Casimir bounds for a Heisenberg magnet in a field on a square pyramid

Site i has spin sᵢ and spin vector Sᵢ (ħ = 1). Enclose the lowest eigenvalue E₀ of
  H = S₁·S₂ + S₁·S₄ + S₁·S₅ + S₂·S₃ + S₂·S₅ + S₃·S₄ + S₃·S₅ + S₄·S₅ − 3Σᵢ Sᵢᶻ, with all spins 1

Giving each term its own lowest eigenvalue, E₀ ≥ −31. Larger blocks can do better, and the addition of angular momenta solves some of them.

If the spins of two groups of sites add up to p ≥ q, the scalar product of their spin vectors is at least −q(p + 1). Two groups of sites whose spins add up to p and q have, at total spin S, a scalar product of at least [S(S+1) − p(p+1) − q(q+1)]/2. When a block's field μ equals one of its allowed values of S, S(S+1)/2 − μS is least there. Allowing single bonds to take shares of the field, write H as the sum of the left sides in
  S₁·S₂ − (S₁ + S₂)ᶻ ≥ (2 − 2·2)/2 − 1 = −2
  S₁·S₄ − (S₁ + S₄)ᶻ ≥ −2
  S₁·S₅ − (S₁ + S₅)ᶻ ≥ −2
  (1/2)[S₂·S₃ − (S₂ + S₃)ᶻ] ≥ (1/2)[(2 − 2·2)/2 − 1] = −1
  (1/2)[S₂·S₃ − 2(S₂ + S₃)ᶻ] ≥ (1/2)[(6 − 2·2)/2 − 4] = −3/2
  (1/2)S₂·S₅ ≥ −(1/2)·1·2 = −1
  (1/2)[S₂·S₅ − (S₂ + S₅)ᶻ] ≥ −1
  S₃·S₄ − (S₃ + S₄)ᶻ ≥ −2
  (1/2)S₃·S₅ ≥ −1
  (1/2)[S₃·S₅ − (S₃ + S₅)ᶻ] ≥ −1
  S₄·S₅ − (S₄ + S₅)ᶻ ≥ −2
The shared terms add up: −1 − 1 − 1 = −3 for S₁ᶻ, S₄ᶻ; −1 − 1/2 − (1/2)·2 − 1/2 = −3 for S₂ᶻ; −1 − 1/2 − 1/2 − 1 = −3 for S₅ᶻ; 1/2 + 1/2 = 1 for S₂·S₃, S₂·S₅, S₃·S₅; −1/2 − (1/2)·2 − 1 − 1/2 = −3 for S₃ᶻ. So E₀ ≥ −33/2 = −16.5.

Allowing stars (a site with some of its neighbours), write H as the sum of the left sides in
  S₁·S₂ − (S₁ + S₂)ᶻ ≥ −2
  S₁·S₄ − (S₁ + S₄)ᶻ ≥ −2
  (1/2)[S₁·S₅ − (S₁ + S₅)ᶻ] ≥ −1
  (3/4)[S₂·S₃ − (S₂ + S₃)ᶻ] ≥ (3/4)[(2 − 2·2)/2 − 1] = −3/2
  (3/4)[S₂·S₅ − (S₂ + S₅)ᶻ] ≥ −3/2
  (3/4)[S₃·S₄ − (S₃ + S₄)ᶻ] ≥ −3/2
  (1/2)[S₃·S₅ − (S₃ + S₅)ᶻ] ≥ −1
  (3/4)[S₄·S₅ − (S₄ + S₅)ᶻ] ≥ −3/2
  (1/4)[S₃·(S₂ + S₄) − 2(S₂ + S₃ + S₄)ᶻ] ≥ (1/4)[(6 − 2 − 6)/2 − 4] = −5/4
  (1/4)[S₅·(S₁ + S₃) − 2(S₁ + S₃ + S₅)ᶻ] ≥ −5/4
  (1/4)S₅·(S₁ + S₂ + S₃ + S₄) ≥ −(1/4)·1·5 = −5/4
Here −1 − 1 − 1/2 − (1/4)·2 = −3 for S₁ᶻ; −1 − 3/4 − 3/4 − (1/4)·2 = −3 for S₂ᶻ, S₄ᶻ; 1/2 + 1/4 + 1/4 = 1 for S₁·S₅, S₃·S₅; −1/2 − 3/4 − 1/2 − 3/4 − (1/4)·2 = −3 for S₅ᶻ; 3/4 + 1/4 = 1 for S₂·S₃, S₂·S₅, S₃·S₄, S₄·S₅; −3/4 − 3/4 − 1/2 − (1/4)·2 − (1/4)·2 = −3 for S₃ᶻ. So E₀ ≥ −63/4 = −15.75.

Over all pairs of a group with total spin S, Σ Sᵢ·Sⱼ = [S(S+1) − Σ sᵢ(sᵢ+1)]/2. Allowing fully connected groups, write H as the sum of the left sides in
  (1/4)[S₁·(S₂ + S₄) − 2(S₁ + S₂ + S₄)ᶻ] ≥ −5/4
  (1/4)[S₂·(S₁ + S₃) − 2(S₁ + S₂ + S₃)ᶻ] ≥ −5/4
  (1/4)[S₃·(S₂ + S₄) − 2(S₂ + S₃ + S₄)ᶻ] ≥ −5/4
  (1/4)[S₄·(S₁ + S₃) − 2(S₁ + S₃ + S₄)ᶻ] ≥ −5/4
  (1/2)[S₁·S₂ + S₁·S₅ + S₂·S₅ − 2(S₁ + S₂ + S₅)ᶻ] ≥ (1/2)[(6 − 3·2)/2 − 4] = −2
  (1/2)[S₁·S₄ + S₁·S₅ + S₄·S₅ − (S₁ + S₄ + S₅)ᶻ] ≥ (1/2)[(2 − 3·2)/2 − 1] = −3/2
  (1/2)[S₂·S₃ + S₂·S₅ + S₃·S₅ − (S₂ + S₃ + S₅)ᶻ] ≥ −3/2
  (1/2)[S₃·S₄ + S₃·S₅ + S₄·S₅ − 2(S₃ + S₄ + S₅)ᶻ] ≥ −2
Here 1/4 + 1/4 + 1/2 = 1 for S₁·S₂, S₁·S₄, S₂·S₃, S₃·S₄; −(1/4)·2 − (1/4)·2 − (1/4)·2 − (1/2)·2 − 1/2 = −3 for S₁ᶻ, S₂ᶻ; −(1/4)·2 − (1/4)·2 − (1/4)·2 − 1/2 − (1/2)·2 = −3 for S₄ᶻ, S₃ᶻ; 1/2 + 1/2 = 1 for S₁·S₅, S₂·S₅, S₄·S₅, S₃·S₅; −(1/2)·2 − 1/2 − 1/2 − (1/2)·2 = −3 for S₅ᶻ. So E₀ ≥ −12.

Allowing bipartite blocks (two groups with every bond between them), write H as the sum of the left sides in
  (1/2)[S₁·S₂ + S₁·S₅ + S₂·S₅ − (S₁ + S₂ + S₅)ᶻ] ≥ −3/2
  (1/2)[S₁·S₄ + S₁·S₅ + S₄·S₅ − 2(S₁ + S₄ + S₅)ᶻ] ≥ −2
  (1/2)[S₂·S₃ + S₂·S₅ + S₃·S₅ − 2(S₂ + S₃ + S₅)ᶻ] ≥ −2
  (1/2)[S₃·S₄ + S₃·S₅ + S₄·S₅ − (S₃ + S₄ + S₅)ᶻ] ≥ −3/2
  (1/2)[(S₁ + S₃)·(S₂ + S₄) − 3(S₁ + S₂ + S₃ + S₄)ᶻ] ≥ (1/2)[(12 − 2·6)/2 − 9] = −9/2
Here 1/2 + 1/2 = 1 for S₁·S₂, S₁·S₅, S₂·S₅, S₁·S₄, S₄·S₅, S₂·S₃, S₃·S₅, S₃·S₄; −1/2 − (1/2)·2 − (1/2)·3 = −3 for S₁ᶻ, S₂ᶻ; −1/2 − (1/2)·2 − (1/2)·2 − 1/2 = −3 for S₅ᶻ; −(1/2)·2 − 1/2 − (1/2)·3 = −3 for S₄ᶻ, S₃ᶻ. So E₀ ≥ −23/2 = −11.5.

For an upper bound, take the state with
  S₁ + S₃ (spin 2) and S₅ coupled to spin 1 up, with scalar product −3 and ⟨S₁ᶻ⟩ = ⟨S₃ᶻ⟩ = 3/4, ⟨S₅ᶻ⟩ = −1/2
  S₂ᶻ = S₄ᶻ = 1
In a group of sites at its largest spin p, Sᵢ acts as sᵢ/p times the group's spin, and an inner bond gives sᵢsⱼ. The moments follow from a rule: if spins p and q are coupled to total spin S with Sᶻ = S, the first has the mean z component [S(S+1) + p(p+1) − q(q+1)]/(2S + 2). A bond between separate factors of the state gives ⟨Sᵢᶻ⟩⟨Sⱼᶻ⟩. This gives ⟨H⟩ = 3/4 + 3/4 − 3/2 + 3/4 − 1/2 + 3/4 − 3/2 − 1/2 − 3·3 = −10.

Hence −11.5 ≤ E₀ ≤ −10, a gap of 15% of the trial energy's depth below the spectrum's mean (at 0). Numerically (uncertified) E₀ ≈ −10.0000, so the lower bound has all of the slack.